3-state Potts model on the diamond lattice, with J₁, J₂, J₃, J₄ and J₆

The infinite diamond lattice has sites (0,0,0), (1,1,1), repeated with periods (2,2,0), (2,0,2) and (0,2,2), with metric R² = x² + y² + z². Each site has one of 3 colours s, and H = Σ J δ(sᵢ, sⱼ), counting each pair once, with couplings labelled by symmetry class.

class | R² | example | pairs per site
1 | 3 | (0,0,0) to (1,1,1) | 2
2 | 8 | (0,0,0) to (2,2,0) | 6
3 | 11 | (0,0,0) to (−3,1,1) | 6
4 | 16 | (0,0,0) to (4,0,0) | 3
6 | 24 | (0,0,0) to (4,2,2) | 12

Bound the ground-state energy per site, E₀, for (J₁, J₂, J₃, J₄, J₆) = (12, −4, 3, 1, 1), (−8, −1, −3, 3, 1) and (12, −4, −1, 2, 1).

With spatial averages P = ⟨δ(sᵢ, sⱼ)⟩, the energy per site is E = 2J₁P₁ + 6J₂P₂ + 6J₃P₃ + 3J₄P₄ + 12J₆P₆. An inequality that holds in every state of a small cluster can be averaged over all the cluster's symmetry images. That makes it a linear constraint on these moments in any configuration, periodic or not. Below, a, b, c, … are the values on a cluster's sites, in order, and brackets give the classes of their pairs. Each step adds a constraint that the last optimum violates, and minimizes E again. The steps were picked from a wider search, with the final certificate known.

For (12, −4, 3, 1, 1), E = 24P₁ − 24P₂ + 18P₃ + 3P₄ + 12P₆. Term by term, E ≥ −24 at the moments (P₁, P₂, P₃, P₄, P₆) = (0, 1, 0, 0, 0).
On the triangle a (0,0,0), b (2,2,0), c (−2,0,2) [ab, ac in class 2; bc in 6], weights −1, 1, 1 give ⟨Σ N²⟩ = 3 − 4P₂ + 2P₆ ≥ 1, or L₁ = 1 − 2P₂ + P₆ ≥ 0. Here N is the total weight of the sites of one colour, and 3 integers with a given sum have the least Σ N² when as equal as possible. It was −1 at the last optimum; now linear programming gives E ≥ −12 at (0, 1, 0, 0, 1).
On the right triangle a (0,0,0), b (4,0,0), c (2,2,0) [ac, bc in 2; ab in 4], weights 1, 1, −1 give ⟨Σ N²⟩ = 3 − 4P₂ + 2P₄ ≥ 1, or L₂ = 1 − 2P₂ + P₄ ≥ 0. It was −1, but (0, 1/2, 0, 0, 0) still reaches −12.
On the centred triangle a (0,2,−2), b (−2,−2,0), c (0,0,0), d (2,0,2) [ac, bc, cd in 2; ab, ad, bd in 6], weights 1, 1, −1, 1 give ⟨Σ N²⟩ = 4 − 6P₂ + 6P₆ ≥ 1+1, or L₃ = 1 − 3P₂ + 3P₆ ≥ 0. It was −1/2; now E ≥ −11 at (0, 2/3, 0, 1/3, 1/3).
On a (2,0,−2), b (−2,−2,0), c (0,0,0), d (−2,2,0), e (2,0,2) [ac, bc, cd, ce in 2; ae, bd in 4; ab, ad, be, de in 6], weights 1, 1, −2, 1, 1 give ⟨Σ N²⟩ = 8 − 16P₂ + 4P₄ + 8P₆ ≥ 1+1, or L₄ = 3 − 8P₂ + 2P₄ + 4P₆ ≥ 0. It was −1/3; now E ≥ −21/2 at (0, 3/4, 0, 1/2, 1/2).
The certificate is E + 21/2 = 6L₁ + (3/2)L₄ + 24P₁ + 18P₃, in which no term is negative. From above, a search of periodic cells suggests colour 1 where x + y − z ≡ 0, 4, 13, 17 mod 24; colour 2 for 1, 8, 12, 21; otherwise colour 3 (12-site cell). Per cell 0 of 24, 54 of 72, 0 of 72, 18 of 36 and 72 of 144 pairs are alike, which matches the optimum, so E₀ = −21/2.
Relative to the ordering energy (a uniformly random configuration’s energy minus this one’s), 11 + 21/2 = 43/2, the gap went 63%, 7.0%, 7.0%, 2.3%, 0, and dropping one constraint reopens it to 7.0% (L₁) or 2.3% (L₄). The simpler choice of colour 1 where x + y − z ≡ 1, 5 mod 16; colour 2 for 9, 13; otherwise colour 3 (8-site cell) has moments (0, 7/8, 0, 3/4, 3/4), so the certificate's nonzero term is L₄ = 1/2, and it lies (3/2)·(1/2) = 3/4 above the lower bound.

For (−8, −1, −3, 3, 1), E = −16P₁ − 6P₂ − 18P₃ + 9P₄ + 12P₆. With L₁ to L₄, E ≥ −36 at (1, 1/3, 1, 0, 0).
On (0,0,0), (1,1,1), (4,2,2) [ab in 1; bc in 3; ac in 6], weights 1, −1, 1 give ⟨Σ N²⟩ = 3 − 2P₁ − 2P₃ + 2P₆ ≥ 1, or L₅ = 1 − P₁ − P₃ + P₆ ≥ 0. It was −1; now E ≥ −25 at (1, 1/2, 1, 0, 1).
On (0,0,0), (4,0,0), (1,1,1) [ac in 1; bc in 3; ab in 4], weights 1, 1, −1 give ⟨Σ N²⟩ = 3 − 2P₁ − 2P₃ + 2P₄ ≥ 1, or L₆ = 1 − P₁ − P₃ + P₄ ≥ 0. It was −1; now E ≥ −121/6 at (1/6, 1/2, 1, 1/6, 1/6).
On (4,0,0), (1,1,1), (0,−2,2) [ab, bc in 3; ac in 6], weights 1, −1, 1 give ⟨Σ N²⟩ = 3 − 4P₃ + 2P₆ ≥ 1, or L₇ = 1 − 2P₃ + P₆ ≥ 0. It was −5/6; now E ≥ −39/2 at (3/4, 3/4, 3/4, 1/2, 1/2).
On a (2,−2,0), b (0,0,0), c (2,2,0), d (1,1,1), e (−2,0,2) [bd, cd in 1; ab, bc, be in 2; ad, de in 3; ac in 4; ae, ce in 6], weights 1, −1, 1, −1, 1 give ⟨Σ N²⟩ = 5 − 6P₂ − 4P₃ + 2P₄ + 4P₆ ≥ 1, or L₈ = 2 − 3P₂ − 2P₃ + P₄ + 2P₆ ≥ 0. It was −1/4; now E ≥ −77/4 at (7/8, 3/4, 5/8, 1/2, 1/2).
The certificate is E + 77/4 = (1/2)L₁ + (1/4)L₄ + (17/2)L₅ + (15/2)L₆ + L₈. Take colour 1 where x + y − z ≡ 0, 1, 4, 5 mod 16; otherwise colour 2 (8-site cell). Per cell 14 of 16, 36 of 48, 30 of 48, 12 of 24 and 48 of 96 pairs are alike, which matches the optimum, so E₀ = −77/4.
Relative to the ordering energy, −19/3 + 77/4 = 155/12, the gap went 130%, 45%, 7.1%, 1.9%, 0, and dropping one constraint reopens it to 0.65% (L₄), 25% (L₅), 45% (L₆) or 1.9% (L₈). Dropping just L₁ costs nothing. For general couplings the multipliers are (−5J₁ − 18J₂ − 9J₃ − 12J₄ − 48J₆)/2 on L₁, (J₁ + 6J₂ + 9J₃ + 6J₄ + 24J₆)/4 on L₄, (6J₂ + 3J₃ + 24J₆ − J₁)/2 on L₅, (−3J₁ − 6J₂ − 3J₃ − 24J₆)/2 on L₆ and J₁ − 3J₃ on L₈. Varying J₃ alone, the proof holds for −28/9 ≤ J₃ ≤ −26/9. Below −28/9 the structure is beaten by colour 1 everywhere, with moments (1, 1, 1, 1, 1).

For (12, −4, −1, 2, 1), E = 24P₁ − 24P₂ − 6P₃ + 6P₄ + 12P₆. With L₁ to L₈, E ≥ −51/4 at (0, 3/4, 5/8, 1/2, 1/2).
On (0,0,0), (−2,2,0), (1,1,1) [ac in 1; ab in 2; bc in 3], weights 1, −1, 1 give ⟨Σ N²⟩ = 3 + 2P₁ − 2P₂ − 2P₃ ≥ 1, or L₉ = 1 + P₁ − P₂ − P₃ ≥ 0. It was −3/8; now E ≥ −12 at (0, 1/2, 1/2, 0, 1/4).
On a (3,1,−1), b (0,0,0), c (4,0,0), d (2,2,0), e (1,1,1), with [ab] for δ(a, b), add these lines, whose means follow the arrows:
  [ac] + [ad] + [be] + [de] → 4P₁
  −([ae] + [bd] + [cd]) → −3P₂
  −([ab] + [ce]) → −2P₃
  [bc] → P₄
Over 3⁵ states the least sum is −2, so L₁₀ = 2 + 4P₁ − 3P₂ − 2P₃ + P₄ ≥ 0. It was −1/2; now E ≥ −45/4 at (0, 5/12, 3/8, 0, 1/12).
On the tetrahedron a (2,−2,0), b (0,0,0), c (2,2,0), d (−2,0,2) [ab, bc, bd in 2; ac in 4; ad, cd in 6], weights 1, −1, 1, 1 give ⟨Σ N²⟩ = 4 − 6P₂ + 2P₄ + 4P₆ ≥ 1+1, or L₁₁ = 1 − 3P₂ + P₄ + 2P₆ ≥ 0. It was −1/12; now E ≥ −11 at (0, 1/2, 1/3, 1/6, 1/6).
On a (0,2,−2), b (−2,−2,0), c (2,−2,0), d (0,0,0), e (−2,0,2), f (2,0,2), g (0,2,2) [ad, bd, be, cd, cf, de, df, dg, eg, fg in 2; ag, bc, ef in 4; ab, ac, ae, af, bf, bg, ce, cg in 6], weights 2, 1, 1, −2, 1, 1, 1 give ⟨Σ N²⟩ = 13 − 20P₂ + 8P₄ + 24P₆ ≥ 4+4+1, or L₁₂ = 1 − 5P₂ + 2P₄ + 6P₆ ≥ 0. It was −1/6; now E ≥ −109/10 at (0, 8/15, 19/60, 7/30, 1/5).
The certificate is E + 109/10 = (8/5)L₃ + (9/10)L₄ + 3L₁₀ + (3/5)L₁₂ + 12P₁. Take colour 1 where x + y − z ≡ 0, 5 mod 6; colour 2 for 1, 2; otherwise colour 3 (6-site cell). Per cell 0 of 12, 18 of 36, 9 of 36, 0 of 18 and 18 of 72 pairs are alike, and the moments are (0, 1/2, 1/4, 0, 1/4), so −109/10 ≤ E₀ ≤ −21/2. The gap, (8/5)·(1/4) = 2/5, comes from L₃ = 1/4. The search did not close it.
Relative to the ordering energy, 4 + 21/2 = 29/2, the gap went 16%, 10%, 5.2%, 3.4%, 2.8%, and dropping one constraint widens it to 5.9% (L₃), 3.4% (L₄), 10% (L₁₀) or 3.4% (L₁₂). The simpler choice of colour 1 where x ≡ 1 mod 2; otherwise colour 2 (2-site cell) has moments (0, 1, 0, 1, 1), so the certificate's nonzero terms are L₃ = 1, L₄ = 1 and L₁₂ = 4, and it lies (8/5)·1 + (9/10)·1 + (3/5)·4 = 49/10 above the lower bound.

The searches whose results were kept took 0.1 s, with candidate clusters and inequalities already listed.